Orientation of 1,3,5-trioxane in 200 kV/cm and 200 GW/cm²

Treat 1,3,5-trioxane (SMILES C1OCOCO1) as a rigid symmetric top with B = 5.285 GHz. A static field of 200 kV/cm acts on its dipole of 2.02 D, and a nonresonant laser of 200 GW/cm², polarized along that field, acts on its polarizability anisotropy of −0.98 Å³ (B3LYP/def2-SVPD). The coupling is 0.5034 GHz per D·kV/cm and 0.3163 GHz per Å³·GW/cm². In units of B, rounded, with constants dropped and nuclear spin ignored,

H = J² − 38.5 cos θ + 11.7 cos²θ,

where θ is the angle between axis and field. The angular momentum J has projection M = 1 on the field and K = 1 on the axis. Bound the lowest energy E in this sector, and its ⟨cos θ⟩. All claims are about this model, not about experiment.

Bounds, including derived ones and the tabulated min U and max U, are rounded outwards (lower ones down, upper ones up). Slacks come from the printed numbers.

Put c = cos θ and write the state's θ dependence as (1 + c)f(c). Then H takes f to −(1 − c²)f″ + (−2 + 4c)f′ + (2 − 38.5c + 11.7c²)f. Dropping the derivatives gives E ≥ −24.80, from c = 1. The field-free state f = 1 has ⟨c⟩ = 0.5 and ⟨c²⟩ = 0.4, so E ≤ −12.570.

For f = exp(∫W dc) the local energy is

U = 2 − 38.5c + 11.7c² + (−2 + 4c)W − (1 − c²)(W′ + W²),

and Barta's inequalities put E between its least and greatest values on [−1, 1]. The least is concave in W, so finding a good polynomial W is a convex problem.

W = 2.4 gives U = −8.56 − 28.9c + 17.46c², with minimum −20.519 at c = 0.83.

W = 3.6563 − 1.33c gives U ≈ −17.35113 − 11.48904c + 16.64963c² − 9.72576c³ + 1.7689c⁴, with minima −20.1468 at c = 0.72 and −20.1474 at c = 1.

W = 3.9233 − 1.8963c + 0.3108c² gives U ≈ −19.342583 − 4.756292c + 10.954506c² − 11.835968c³ + 5.93808c⁴ − 1.17874c⁵ + 0.096597c⁶, with minima −20.12732 at c = 0.56 and −20.12732 at c = 0.92.

In the table, Ritz's upper bound uses a polynomial f of one degree more than W. Degree 25 gives E ≤ −20.12441167, which is 7.55 below the field-free state's energy. Slack is the distance from min U up to that bound, relative to 7.55. The moments are those of the dual optimum, an uncertified distribution on the lowest points of U.

degree of W | min U | slack | max U | Ritz | ⟨c⟩ | ⟨c²⟩ | time
0 | −20.52 | 5.2% | 38 | −18.7 | 0.842 | 0.710 | 30 ms
1 | −20.148 | 0.31% | 23 | −19.96 | 0.849 | 0.741 | 60 ms
2 | −20.1274 | 0.040% | 16 | −20.1176 | 0.850 | 0.741 | 80 ms
3 | −20.12485 | 0.0058% | 10 | −20.124392 | 0.850 | 0.742 | 100 ms
5 | −20.124429 | 0.00023% | 2 | −20.12441106 | 0.850 | 0.742 | 200 ms
7 | −20.1244128 | 1.5×10⁻⁵% | −4 | −20.12441167 | 0.850 | 0.742 | 400 ms

The state of degree 25 has ⟨c⟩ = 0.850 and ⟨c²⟩ = 0.742. Altogether −20.1244128 ≤ E ≤ −20.12441167, or about −106.4 GHz for 1,3,5-trioxane. Barta's lower bound is closer than Ritz's upper one at degree 0, 1 and 2. The constant W = 38.5/4 would make U flat, and the bound exact, if the cos²θ coupling were W² ≈ 92.6 in place of −11.7.

E is concave in the coupling x = 38.5 of cos θ, with slope −⟨cos θ⟩. Lower bounds on either side (each from its own W), with the Ritz bound at x (rounded up), therefore enclose the slope. W of degree 0 gives E ≥ −12.4 at x = 28.5 and E ≥ −29.1 at 48.5, so (−12.4 + 20.1)/10 ≤ ⟨cos θ⟩ ≤ (−20.1 + 29.1)/10, or 0.77 ≤ ⟨cos θ⟩ ≤ 0.90. W of degree 1 gives E ≥ −17.614 at x = 35.5 and E ≥ −22.709 at 41.5, so (−17.614 + 20.124)/3 ≤ ⟨cos θ⟩ ≤ (−20.124 + 22.709)/3, or 0.836 ≤ ⟨cos θ⟩ ≤ 0.862. W of degree 7 gives E ≥ −20.0989231 at x = 38.47 and E ≥ −20.1499053 at 38.53, so (−20.0989231 + 20.1244116)/0.03 ≤ ⟨cos θ⟩ ≤ (−20.1244116 + 20.1499053)/0.03, or 0.84961 ≤ ⟨cos θ⟩ ≤ 0.84979. The mean dipole of 1,3,5-trioxane along the field is between 1.71621 and 1.71658 D.

Gaps and ratios use the printed bounds unless stated. Intermediate decimals and uncertified values are each rounded from full precision. The final lower bound is the table's at degree 7.